The low levels of Li₄H₅¹⁶⁺ as a piece of the square lattice

Nuclei 1–9, of charges 1, 1, 3, 3, 1, 1, 3, 1, 3, are fixed in the xy plane at (0,1), (0,2), (1,0), (1,1), (1,2), (1,3), (2,2), (2,3) and (3,2), in units of 0.5. An electron in ℝ³, at distances r₁, …, r₉ from them, has H = −½Δ − 1/r₁ − 1/r₂ − 3/r₃ − 3/r₄ − 1/r₅ − 1/r₆ − 3/r₇ − 1/r₈ − 3/r₉ in atomic units. Which levels lie below −14.045, and in what order?

Bounds are rounded outwards (lower ones down, upper ones up). Gaps come from the printed bounds.

The point group C₂v makes the sites within {1,8}, {2,6}, {3,9} and {4,7} equivalent. Its 4 symmetry sectors are named here by a function that belongs to each, about the centroid, (s) being the invariant one. The second level of (s) is called 2(s). One s orbital on each of the 9 sites spans 5×(s) and 4×(x+y), and the 27 p orbitals span 9×(s), 5×(z), 9×(x+y) and 4×(z(x+y)).

The table gives the distances Rᵢⱼ and, from their unrounded values, the potential of the other charges Zⱼ and ⟨H⟩ (rounded up) in each nucleus's own 1s orbital.
site | to 1,8 | to 2,6 | to 3,9 | to 4,7 | to 5 | Σ Zⱼ/Rᵢⱼ | 1s energy
1 | 1.41 | 0.5, 1.12 | 0.707, 1.58 | 0.5, 1.12 | 0.707 | 19.8 | −12.4
2 | 0.5, 1.12 | 0.707 | 1.12, 1.5 | 0.707, 1 | 0.5 | 18.2 | −12.3
3 | 0.707, 1.58 | 1.12, 1.5 | 1.41 | 0.5, 1.12 | 1 | 15.4 | −19.0
4 | 0.5, 1.12 | 0.707, 1 | 0.5, 1.12 | 0.707 | 0.5 | 20.2 | −23.2
5 | 0.707 (×2) | 0.5 (×2) | 1 (×2) | 0.5 (×2) | – | 24.8 | −13.7

By Birman–Schwinger, the levels below −(5.3)²/2 are as many as the eigenvalues above 5.3 of Σ ZᵢPᵢₙ/n, where Zᵢ is site i's charge and Pᵢₙ projects on its shell n of Sturmians (hydrogen orbitals with exponent 5.3) in the inner product of −½Δ + 14.045. Past shell N, replacing 1/n by 0 can only lower that count, and by 1/(N+1) only raise it. The larger count is finite once 17/(N+1) < 5.3, from N = 3 on. Interval arithmetic gives these numbers of levels in each sector, and of states in all:
N | (s) | (z) | (x+y) | others | states | time
2 | ≥1 | ≥0 | ≥0 | ≥0 | ≥1 | 20 ms
3 | 1–5 | 0–1 | 1–3 | 0–1 | 2–10 | 70 ms
4 | 2–4 | 0–1 | 1–3 | 0 | 3–8 | 90 ms
6 | 3 | 1 | 2 | 0 | 6 | 0.2 s
So exactly 6 states, not counting spin, lie below −14.045.

Moving the exponent from 5.3 until a count changes encloses each level E.
level | N=4 (0.4 s) | N=6 (0.7 s) | N=10 (6.0 s) | functions | last gap/(−E)
1(s) | [−25.9, −23.0] | [−25.32, −24.77] | [−25.194, −25.105] | 1005 | 0.4%
2(s) | [−19.7, −15.2] | [−18.49, −17.62] | [−18.27, −18.14] | 1005 | 0.7%
3(s) | [−16.7, −11.6] | [−15.85, −14.98] | [−15.67, −15.55] | 1005 | 0.8%
1(z) | [−15.7, −13.6] | [−15.40, −15.18] | [−15.367, −15.351] | 755 | 0.1%
1(x+y) | [−23.4, −18.0] | [−22.41, −21.43] | [−22.20, −22.04] | 975 | 0.7%
2(x+y) | [−17.7, −10.5] | [−15.8, −14.2] | [−15.35, −15.12] | 975 | 2%
Of 11 pairs of levels in different sectors, these columns order 4, 8 and 11. N = 10 proves 1(s) < 1(x+y) < 2(s) < 3(s) < 1(z) < 2(x+y).

The first excitation, to 1(x+y), costs between 2.90 and 3.16.

With all lengths times 2, N = 10 gives 1(s) in [−15.09, −14.76], 1(x+y) in [−14.55, −14.11], 2(s) in [−12.42, −11.79], 3(s) in [−10.66, −10.40], 1(z) in [−9.807, −9.766] and 2(x+y) in [−12.07, −11.14]. So on the way 3(s) crosses 2(x+y) and 1(z) crosses 2(x+y).